Making a bootstrap see the offset charge of a loop of three Josephson junctions

Superconducting islands 1 and 2 and the ground, 0, are joined by the junctions 1–0 (area 0.5), 1–2 (two pairs at a time, flux phase π) and 2–0. A junction of the default area, 1, has capacitance C and Josephson energy 2, in units of e²/2C. H = 4(n − g)ᵀc⁻¹(n − g) + V, where c is the capacitance matrix in units of C, nⱼ = −i ∂/∂φⱼ counts Cooper pairs, with no cut-off, the offset charges are g = (0.2, 0), and
  V = −cos φ₁ − 2 cos φ₂ + 2 cos(2φ₁ − 2φ₂).
Bound the ground energy E₀.

Bounds, including those on ε and the shift, are rounded outwards (lower ones down, upper ones up). Gaps and percentages come from the printed numbers.

Here c = [1.5, −1; −1, 2], so the charging energy at g = 0 is 4n₁² + 4n₁n₂ + 3n₂². With the offsets it is 4n₁² + 4n₁n₂ + 3n₂² − 1.6n₁ − 0.8n₂ + 0.16. With uⱼ = exp(iφⱼ), n − g has the same commutators as n, so squares alone can't prove more than the ground energy at g = 0. But charges are integers, which makes each of these products P nonnegative:
  n₁(n₁ − 1), n₂(n₂ − 1), (n₁ + n₂)(n₁ + n₂ − 1), (n₁ − n₂)(n₁ − n₂ − 1)

The bound that ignores the offset is min ε, where ε is the local energy of any exp F at g = 0. Take
  F = 0.2 cos φ₁ + 0.43 cos φ₂ − 0.14 cos(2φ₁ − 2φ₂)
  ∂₁F = −0.2 sin φ₁ + 0.28 sin(2φ₁ − 2φ₂)
  ∂₂F = −0.43 sin φ₂ − 0.28 sin(2φ₁ − 2φ₂)
  ε = −0.47495 − 0.2 cos φ₁ − 0.71 cos φ₂ + 0.08 cos 2φ₁ + 0.172 cos(φ₁ + φ₂) − 0.172 cos(φ₁ − φ₂) + 0.27735 cos 2φ₂ + 0.1204 cos(2φ₁ − φ₂) + 0.112 cos(φ₁ − 2φ₂) + 0.32 cos(2φ₁ − 2φ₂) − 0.112 cos(3φ₁ − 2φ₂) − 0.1204 cos(2φ₁ − 3φ₂) + 0.1176 cos(4φ₁ − 4φ₂)
A sum of squares proves ε ≥ −1.43, so E₀ ≥ −1.43. On the charge states (0, −1), (0, 0), (0, 1), (1, 0), (2, −2),
  H = [3.96, −1, 0, 0, 0; −1, 0.16, −1, −0.5, 1; 0, −1, 2.36, 0, 0; 0, −0.5, 0, 2.56, 0; 0, 1, 0, 0, 10.56],
and the vector (0.22, 1, 0.34, 0.16, −0.09) gives E₀ ≤ −0.57.

Level L imposes ⟨O†O⟩ ≥ 0 on products of up to L of V's exponentials, or up to L − 1 and one charge, and ⟨O†PO⟩ ≥ 0 on products of up to L − 1. The duals are checked exactly. The gap is the distance to the best upper bound, relative to the shift E₀(g) − E₀(0) ≈ 0.111.

L | free moments | lower bound without P | with P | gap | seconds
1 | 23 | −1.61 | −1.61 | 7.8 | 0.03
2 | 138 | −0.8876 | −0.7938 | 0.41 | 0.8

A trial state with all |nⱼ| ≤ 15 gives E₀ ≤ −0.748. At g = 0, the last bound without P and a similar trial state put E₀(0) in [−0.8876, −0.8594], so the shift lies in [0.0656, 0.1396]. At level 2 the heaviest term with P is about 0.83 O†PO, with P = n₁(n₁ − 1) and O ≈ 1 + 0.1u₂ − 0.1u₁⁻¹ + 0.1u₁²u₂⁻² + 0.1u₁⁻²u₂², rounded to tenths and without any smaller terms.

kept at level 2 (selected cases) | lower bound | part of the full gain
no P | −0.8876 | 0%
only ⟨P⟩ ≥ 0 | −0.8701 | 18.7%
only single islands' P | −0.8029 | 90.3%
only P = n₁(n₁ − 1) | −0.8075 | 85.4%
only P = n₂(n₂ − 1) | −0.8876 | 0%
only P = (n₁ + n₂)(n₁ + n₂ − 1) | −0.8508 | 39.2%
everything | −0.7938 | 100%

The last optimum without P has ⟨n⟩ = g, and its least ⟨P⟩ is ⟨n₁(n₁ − 1)⟩ = −0.070, which no integer charge allows.

As the first offset varies:

g₁ | E₀, from level 2 and a trial state
0 | [−0.888, −0.859]
0.1 | [−0.868, −0.831]
0.3 | [−0.673, −0.621]
0.4 | [−0.537, −0.478]